A particle in a convex heptagon

The vertices are A(1, 0), B(6, 0), C(7, 2), D(5, 6), E(4, 6), F(0, 4) and G(0, 1). Bound the lowest eigenvalue λ of the continuum −∇² with hard walls.

Bounds are rounded outwards (lower ones down, upper ones up), and mean energies are rounded up. Gaps and errors come from the printed bounds.

Each side has a linear function d that vanishes on it, and a point's distance from it is d/|∇d|.

side | function | length | value at (3, 3) | length/distance
AB | d₁ = y | 5 | 3 | 5/3
BC | d₂ = y + 12 − 2x | √5 | 9 | 5/9
CD | d₃ = 16 − 2x − y | 2√5 | 7 | 10/7
DE | d₄ = 6 − y | 1 | 3 | 1/3
EF | d₅ = x + 8 − 2y | 2√5 | 5 | 2
FG | d₆ = x | 3 | 3 | 1
GA | d₇ = x + y − 1 | √2 | 5 | 2/5

The area is S = 32.5, the perimeter P = 21.595, and the last column adds up to Q = 7.3841. As 5d₁ + d₃ + 2d₅ = 32, the inradius is R ≤ 32/(5 + √5 + 2√5) ≤ 2.734. With j = 2.4048255… the first zero of J₀, the classical inequalities for convex regions give:

name | inequality | bound
Hersch | λ ≥ (π/2R)² | 0.3300
Makai | λ ≥ (πP/4S)² | 0.2723
Faber–Krahn | λ ≥ πj²/S | 0.5590
Pólya–Szegő | λ ≤ j²Q/2S | 0.6570
Pólya | λ ≤ (πP/2S)² | 1.090

Next, |∇ψ|² = (1/2)(∂yψ)² + (1/22)(2∂xψ − 3∂yψ)² + (1/11)(3∂xψ + ∂yψ)². The longest chords in these directions are 6×(0, 1) (between E and (4, 0)), (7/4)×(2, −3) (between B and (5/2, 21/4)) and (15/7)×(3, 1) (between G and (45/7, 22/7)). On a chord t×v, the squared derivative along v costs at least π²/t², so λ ≥ π²(1/72 + 8/539 + 49/2475) ≥ 0.4789.

Barta's bound is the infimum of −∇²φ/φ for a positive φ. With φ = d₁^0.8 d₂^0.4 d₃^0.8 d₄^0.5 d₅^0.5 d₆^0.8 d₇^0.3 that ratio is

0.16/d₁² + 1.2/d₂² + 0.8/d₃² + 0.25/d₄² + 1.25/d₅² + 0.16/d₆² + 0.42/d₇² − 0.64/(d₁d₂) + 1.28/(d₁d₃) + 0.8/(d₁d₄) + 1.6/(d₁d₅) − 0.48/(d₁d₇) − 1.92/(d₂d₃) + 0.4/(d₂d₄) + 1.6/(d₂d₅) + 1.28/(d₂d₆) + 0.24/(d₂d₇) − 0.8/(d₃d₄) + 2.56/(d₃d₆) + 1.44/(d₃d₇) − 1/(d₄d₅) + 0.3/(d₄d₇) − 0.8/(d₅d₆) + 0.3/(d₅d₇) − 0.48/(d₆d₇).

Exact Bernstein coefficients on 22 triangles show it to be at least 0.438. At (3.1, 2.9), where d = (2.9, 8.7, 6.9, 3.1, 5.3, 3.1, 5), it is 0.4389. This bound is below Faber–Krahn's.

Crouzeix–Raviart elements prove λ₂ ≥ 1.34, so Temple's bound is mean − variance/(1.34 − mean). The trial states are d₁d₂d₃d₄d₅d₆d₇ times a polynomial. The mean energy and variance below belong to the polynomial that is best for Temple, and Rayleigh's upper bound has its own.

degree | terms | mean | variance | Temple | Rayleigh | gap/Rayleigh | time
0 | 1 | 0.6339 | 0.1169 | 0.4683 | 0.6339 | 26% | 9 ms
1 | 3 | 0.6566 | 0.12587 | 0.4724 | 0.6238 | 24% | 10 ms
2 | 6 | 0.6288 | 0.09995 | 0.4882 | 0.6072 | 20% | 10 ms
4 | 15 | 0.6235 | 0.0708 | 0.5246 | 0.6012 | 13% | 20 ms
6 | 28 | 0.61843 | 0.0549 | 0.5423 | 0.5996 | 9.6% | 40 ms
8 | 45 | 0.61367 | 0.0440 | 0.5530 | 0.59905 | 7.7% | 60 ms

Lehmann–Goerisch with 836 quintic finite-element functions gives 0.5986823 ≤ λ ≤ 0.5986831. Measured from the latter, Temple's error at degree 8 is about 120 times Rayleigh's. At E, with 153.4°, ψ grows as r^1.17, but these polynomials as r².